NO¹⁴⁺ at a bond length of 0.8, 4dσ state: a lower bound for an excited state, by cutting at its nodes

An electron moves around two fixed nuclei on the z axis: A, of charge 8, at z = −0.4, and B, of charge 7, at z = 0.4. Its distances are a from A and b from B. In atomic units, without the constant Coulomb energy between A and B,
  H = −∇²/2 + V, with V = −8/a − 7/b.
Use the prolate spheroidal coordinates λ = 5(a + b)/4 and μ = 5(a − b)/4, and let p = λ² − μ², so that λ ≥ 1, −1 ≤ μ ≤ 1 and V = 5μ/(2p) − 75λ/(2p). The eigenfunctions with angular momentum 0 about the axis can be taken to be a function of λ times a function of μ. E is the energy of the one with one node in λ and two nodes in μ, named here by its united-atom limit. Numerically, E ≈ −8.73134 (computed). The task is to prove E ≥ −8.77 without a basis set.

On functions of λ and μ, 0.32p(H + 8.77) acts as the sum of
  L = −(λ² − 1)∂²/∂λ² − 2λ∂/∂λ + 2.8064λ² − 12λ and
  M = −(1 − μ²)∂²/∂μ² + 2μ∂/∂μ + 0.8μ − 2.8064μ².
Let F be L's eigenvalue with one node, and G be M's with two nodes. If −8.77 is replaced by a higher energy, F + G falls, because p > 0, and it vanishes at E. So the claim is that F + G ≥ 0. Numerically F ≈ −4.5735 and G ≈ 4.6242, so the two lower bounds can afford to lose 0.0507 between them.

To bound an eigenvalue with n nodes, cut the range at any n points. Vanishing there is n conditions, so by the min–max principle the eigenvalue is at least the lowest of the pieces' own lowest eigenvalues, for functions that vanish at the cuts. Nothing is lost if the cuts are at the true nodes. By Barta's inequality, a piece's lowest eigenvalue is at least the infimum of w = Lφ/φ, or Mφ/φ, for any smooth φ that is positive inside it. Take φ to be exp(−S) times a factor that vanishes at the cuts, with separate coefficients in S on each piece. Each round works on one variable, and first tries moving its cuts, if any are free to move. If there are none, or that wins back too little of the loss, it adds a term instead. The terms to try are drawn at random from a short list, with some constants sized from the computed mean of λ on its outermost piece. They are judged by the total over the pieces, since moving the cuts can share out a gain. Optimized values are only computed. The losses come from the printed numbers, as does the final percentage, which is rounded up.

A hydrogen-like 4d orbital with this energy has its radial node at r ≈ 0.716. At that distance from the axis in the midplane, λ = √(1 + 6.25r²), so first cut at λ = 2.1.
On 1 ≤ λ ≤ 2.1, with φ = (2.1 − λ) exp(−αλ),
  w = −α²(λ² − 1) + (2α − 12)λ + 2.8064λ² − 2α(λ² − 1)/(2.1 − λ) + 2λ/(2.1 − λ).
The best choice is α ≈ 0.331, for which inf w ≈ −7.41.
On λ ≥ 2.1, with φ = (λ − 2.1) exp(−αλ),
  w = −α²(λ² − 1) + (2α − 12)λ + 2.8064λ² + 2α(λ² − 1)/(λ − 2.1) − 2λ/(λ − 2.1).
The best choice is α ≈ 1.15, for which inf w ≈ −1.07.

First cut μ at the nodes of the united atom's spherical harmonic, μ = −0.58 and 0.58. With only μ in S, some piece has no bound (computed), so include μ² too.
On −1 ≤ μ ≤ −0.58, with φ = (−0.58 − μ) exp(−αμ − βμ²),
  w = 2β(1 − μ²) + (0.8 − 2α)μ − (4β + 2.8064)μ² − 2α(1 − μ²)/(−0.58 − μ) − 2μ/(−0.58 − μ) − 4βμ(1 − μ²)/(−0.58 − μ) − (1 − μ²)(α + 2βμ)².
The best choice is α ≈ 0.774 and β ≈ −0.075, for which inf w ≈ 3.00.
On −0.58 ≤ μ ≤ 0.58, with φ = (0.58 + μ)(0.58 − μ) exp(−αμ − βμ²),
  w = 2β(1 − μ²) + (0.8 − 2α)μ − (4β + 2.8064)μ² − (6μ² − 2)/((0.58 + μ)(0.58 − μ)) − 4αμ(1 − μ²)/((0.58 + μ)(0.58 − μ)) − 8βμ²(1 − μ²)/((0.58 + μ)(0.58 − μ)) − (1 − μ²)(α + 2βμ)².
The best choice is α ≈ 0.052 and β ≈ −0.086, for which inf w ≈ 5.75.
On 0.58 ≤ μ ≤ 1, with φ = (μ − 0.58) exp(−αμ − βμ²),
  w = 2β(1 − μ²) + (0.8 − 2α)μ − (4β + 2.8064)μ² + 2α(1 − μ²)/(μ − 0.58) + 2μ/(μ − 0.58) + 4βμ(1 − μ²)/(μ − 0.58) − (1 − μ²)(α + 2βμ)².
The best choice is α ≈ −0.832 and β ≈ −0.007, for which inf w ≈ 4.45.

Round 1. The bounds lose 2.8 on F and 1.6 on G, so work on F. The lowest piece is 1 ≤ λ ≤ 2.1. A piece's level rises as it shrinks, so adjust the cut numerically, towards equal bounds. Rounded, the new cut is at λ = 1.67, and inf w on the pieces is −5.10 and −5.17.

Round 2. The bounds lose 0.60 on F and 1.6 on G, so work on G. The lowest piece is −1 ≤ μ ≤ −0.58. A piece's level rises as it shrinks, so adjust the cuts numerically, towards equal bounds. Rounded, the new cuts are at μ = −0.66405 and 0.59074, and inf w on the pieces is 4.6175, 4.6175 and 4.6176.

Round 3. The bounds lose 0.60 on F and 0.0067 on G, so work on F. An attempt to move the cut gains little. The piece whose bound is furthest below its own computed level is λ ≥ 1.67, where the best S is about 1.2λ, for which w is 26.94, −3.43, −5.17, 0.11 and 39.52 at λ = 1.7, 2.1, 2.9, 4.7 and 8.4. Try another term in S:
  term | inf w on each piece
  ln(λ) | −4.91, −4.19
  λ³ | −4.96, −5.17
  1/(5 + λ) | −4.92, −4.39
  ln(1 + λ) | −4.91, −4.30
On the unbounded piece, λ² or λ³ would send w to −∞, so neither is ever used there, and the last entry in such a row is just the old bound.
Keep ln(λ), which has the highest total, so that S = αλ + β ln(λ).

Round 4. The bounds lose 0.34 on F and 0.0067 on G, so work on F. The lowest piece is 1 ≤ λ ≤ 1.67. A piece's level rises as it shrinks, so adjust the cut numerically, towards equal bounds. Rounded, the new cut is at λ = 1.635, and inf w on the pieces is −4.634 and −4.627.

Round 5. The bounds lose 0.061 on F and 0.0067 on G, so work on F. An attempt to move the cut gains little. The piece whose bound is furthest below its own computed level is λ ≥ 1.635, where the best S is about 1.5521λ − 0.94 ln(λ), for which w is −4.367, −4.451, −4.610, −3.815 and 5.197 at λ = 1.7, 2.1, 2.8, 4.7 and 8.4. Try another term in S:
  term | inf w on each piece
  ln(3 + λ) | −4.624, −4.552
  λ² | −4.624, −4.627
  1/(3 + λ) | −4.623, −4.518
  1/(1 + λ) | −4.623, −4.588
Keep 1/(3 + λ), which has the highest total, so that S = αλ + β ln(λ) + γ/(3 + λ).

Round 6. The bounds lose 0.050 on F and 0.0067 on G, so work on F. The lowest piece is 1 ≤ λ ≤ 1.635. A piece's level rises as it shrinks, so adjust the cut numerically, towards equal bounds. Rounded, the new cut is at λ = 1.62921, and inf w on the pieces is −4.5748 and −4.5749.

The bounds are now about −4.5749 and 4.6175, whose sum is safely positive. So it is enough to prove F ≥ −4.6 and G ≥ 4.6. On each piece, try subsets of the terms, and keep the fewest that leave room for rounding. Round their coefficients one at a time, optimizing the rest again. With these rounded coefficients, each piece's inequality is one for a polynomial on an interval, and is proved by Bernstein subdivision:
  1 ≤ λ ≤ 1.62921: φ = (1.62921 − λ) exp(−S) with S = 1.73λ + 16/(3 + λ) gives w ≥ −4.6
  λ ≥ 1.62921: φ = (λ − 1.62921) exp(−S) with S = 1.594λ − 0.3 ln(λ) + 9/(3 + λ) gives w ≥ −4.6
  −1 ≤ μ ≤ −0.66405: φ = (−0.66405 − μ) exp(−S) with S = 1.22μ + 0.04μ² gives w ≥ 4.6
  −0.66405 ≤ μ ≤ 0.59074: φ = (0.66405 + μ)(0.59074 − μ) exp(−S) with S = 0.13μ − 0.206μ² gives w ≥ 4.6
  0.59074 ≤ μ ≤ 1: φ = (μ − 0.59074) exp(−S) with S = −0.87μ gives w ≥ 4.6
Hence F + G ≥ 0, and E ≥ −8.77, which is within 0.45% of the computed E.